Testing second-order perturbation theory for a sextic potential on the line

(a) A particle on the line has H = −d²/dx² + V with V = x⁶/8 − x⁴/20 + x² (ħ²/2m = 1). E₀ is its lowest energy among odd states. Let C be the energy through second order in P = x⁶/8 − x⁴/20. First order is too high and the second-order term is negative, which suggests E₀ ≥ C. Prove or refute this.
(b) As in (a), with V = x⁶/8 − x⁴/3 + x² and P = x⁶/8 − x⁴/3.

Bounds are rounded outwards (lower ones down, upper ones up), and in the proof C is rounded towards E₀. Gaps and percentages come from the rounded numbers as printed.

(a) Writing ψ = xf(|x|) makes f a radial function in 3 dimensions, with ∇²f = f″ + 2f′/x and weight x². Below, x stands for |x|.

Without P the state is φ = e^(−x²/2), at energy 3. Averaging over the normalized φ², ⟨xⁿ⁺²⟩/⟨xⁿ⟩ = (n + 3)/2, so ⟨x²⟩ = 3/2, ⟨x⁴⟩ = 15/4, ⟨x⁶⟩ = 105/8, ⟨x⁸⟩ = 945/16, ⟨x¹⁰⟩ = 10395/32 and ⟨x¹²⟩ = 135135/64. Then the first order is ⟨x⁶/8 − x⁴/20⟩ = 105/64 − 3/16 = 93/64. The correction gφ solves −∇²g + 2xg′ = −x⁶/8 + x⁴/20 + 93/64, and matching powers gives g = −x⁶/96 − 31x⁴/640 − 31x²/128. The second order is
  ⟨g(P − 93/64)⟩ = ⟨−x¹²/768 − 17x¹⁰/3072 − 713x⁸/25600 + 279x⁶/10240 + 2883x⁴/40960 + 2883x²/8192⟩ = −45045/16384 − 58905/32768 − 134757/81920 + 5859/16384 + 8649/32768 + 8649/16384 = −206541/40960
so C = 3 + 93/64 − 206541/40960 < −0.589.

For real W(x), integrating ‖f′ + Wf‖² by parts gives H = A†A + U, with A = d/dx + W and U = V + div W − W², where div W = W′ + 2W/x (it is enough to treat f that vanish near x = 0). As A†A ≥ 0, E₀ ≥ inf U, and a number lies under U if the difference can be written with no negative term. With W = ax, U = x⁶/8 − x⁴/20 + (1 − a²)x² + 3a, and inf U is largest near a = 1.21. For W = 4x/3,
  div W = 4 and W² = 16x²/9
  U = x⁶/8 − x⁴/20 − 7x²/9 + 4
  U − 25/8 = x⁶/8 − x⁴/20 − 7x²/9 + 7/8 = (x² − 5/3)²(x²/8 + 153/640) + (49/384)(x² − 9/7)² ≥ 0
so E₀ ≥ 25/8 = 3.125. That exceeds C, so the claim is true here.

Upper bound. The mean energy of any trial state is at least E₀. The state f = e^(−ax²/2) has ⟨xⁿ⁺²⟩/⟨xⁿ⟩ = (n + 3)/(2a), and kinetic energy 3a/2. So ⟨H⟩ = 3a/2 + 105/(64a³) − 3/(16a²) + 3/(2a), which has a minimum near a = 1.51, and a = 3/2 gives E₀ ≤ 9/4 + 35/72 − 1/12 + 1 = 263/72 < 3.653.

A more flexible state does better. Take f = (1 + x²/2)φ with φ = e^(−x²), so that f′/φ = −x³ − x. Averaging over the normalized φ², ⟨xⁿ⁺²⟩/⟨xⁿ⟩ = (n + 3)/4, so ⟨x²⟩ = 3/4, ⟨x⁴⟩ = 15/16, ⟨x⁶⟩ = 105/64, ⟨x⁸⟩ = 945/256 and ⟨x¹⁰⟩ = 10395/1024. Then
  norm = ⟨x⁴/4 + x² + 1⟩ = 15/64 + 3/4 + 1 = 127/64
  kinetic = ⟨x⁶ + 2x⁴ + x²⟩ = 105/64 + 15/8 + 3/4 = 273/64
  potential = ⟨x¹⁰/32 + 9x⁸/80 + 13x⁶/40 + 19x⁴/20 + x²⟩ = 10395/32768 + 1701/4096 + 273/512 + 57/64 + 3/4 = 95235/32768
and E₀ ≤ (273/64 + 95235/32768)/(127/64) < 3.615.

So 3.125 ≤ E₀ ≤ 3.615, a gap of 14% of the height above the bottom of the well. Numerically (uncertified) E₀ ≈ 3.6023. On the same scale the lower bound misses it by 13%, and the upper bounds 3.653 and 3.615 by 1.4% and 0.35%. C ≈ −0.5894 lies below the numerical E₀ by 116% of that scale.

(b) Without P the state is φ = e^(−x²/2), at energy 3. Averaging over the normalized φ², ⟨xⁿ⁺²⟩/⟨xⁿ⟩ = (n + 3)/2, so ⟨x²⟩ = 3/2, ⟨x⁴⟩ = 15/4, ⟨x⁶⟩ = 105/8, ⟨x⁸⟩ = 945/16, ⟨x¹⁰⟩ = 10395/32 and ⟨x¹²⟩ = 135135/64. Then the first order is ⟨x⁶/8 − x⁴/3⟩ = 105/64 − 5/4 = 25/64. The correction gφ solves −∇²g + 2xg′ = −x⁶/8 + x⁴/3 + 25/64, and matching powers gives g = −x⁶/96 − 5x⁴/384 − 25x²/384. The second order is
  ⟨g(P − 25/64)⟩ = ⟨−x¹²/768 + 17x¹⁰/9216 − 35x⁸/9216 + 475x⁶/18432 + 125x⁴/24576 + 625x²/24576⟩ = −45045/16384 + 19635/32768 − 3675/16384 + 16625/49152 + 625/32768 + 625/16384 = −48635/24576
so C = 3 + 25/64 − 48635/24576 = 34693/24576 < 1.412.

With W = ax, U = x⁶/8 − x⁴/3 + (1 − a²)x² + 3a, and inf U is largest near a = 0.942. For W = x,
  div W = 3 and W² = x²
  U = x⁶/8 − x⁴/3 + 3
  U − 21/8 = x⁶/8 − x⁴/3 + 3/8 = (1/8)x²(x² − 2)² + (1/6)(x² − 3/2)² ≥ 0
so E₀ ≥ 21/8 = 2.625. That exceeds C, so the claim is true here.

Upper bound. The state f = e^(−ax²/2) has ⟨xⁿ⁺²⟩/⟨xⁿ⟩ = (n + 3)/(2a), and kinetic energy 3a/2. So ⟨H⟩ = 3a/2 + 105/(64a³) − 5/(4a²) + 3/(2a), which has a minimum near a = 1.29, and a = 4/3 gives E₀ ≤ 2 + 2835/4096 − 45/64 + 9/8 = 12755/4096 < 3.115.

A more flexible state does better. Take f = (1 + x²/2)φ with φ = e^(−7x²/8), so that f′/φ = −7x³/8 − 3x/4. Averaging over the normalized φ², ⟨xⁿ⁺²⟩/⟨xⁿ⟩ = 2(n + 3)/7, so ⟨x²⟩ = 6/7, ⟨x⁴⟩ = 60/49, ⟨x⁶⟩ = 120/49, ⟨x⁸⟩ = 2160/343 and ⟨x¹⁰⟩ = 47520/2401. Then
  norm = ⟨x⁴/4 + x² + 1⟩ = 15/49 + 6/7 + 1 = 106/49
  kinetic = ⟨49x⁶/64 + 21x⁴/16 + 9x²/16⟩ = 15/8 + 45/28 + 27/56 = 111/28
  potential = ⟨x¹⁰/32 + x⁸/24 + x⁶/24 + 2x⁴/3 + x²⟩ = 1485/2401 + 90/343 + 5/49 + 40/49 + 6/7 = 6378/2401
and E₀ ≤ (111/28 + 6378/2401)/(106/49) = 63585/20776 < 3.061.

So 2.625 ≤ E₀ ≤ 3.061, a gap of 14% of the height above the bottom of the well. Numerically (uncertified) E₀ ≈ 3.0432. On the same scale the lower bound misses it by 14%, and the upper bounds 3.115 and 3.061 by 2.4% and 0.58%. C ≈ 1.4117 lies below the numerical E₀ by 54% of that scale.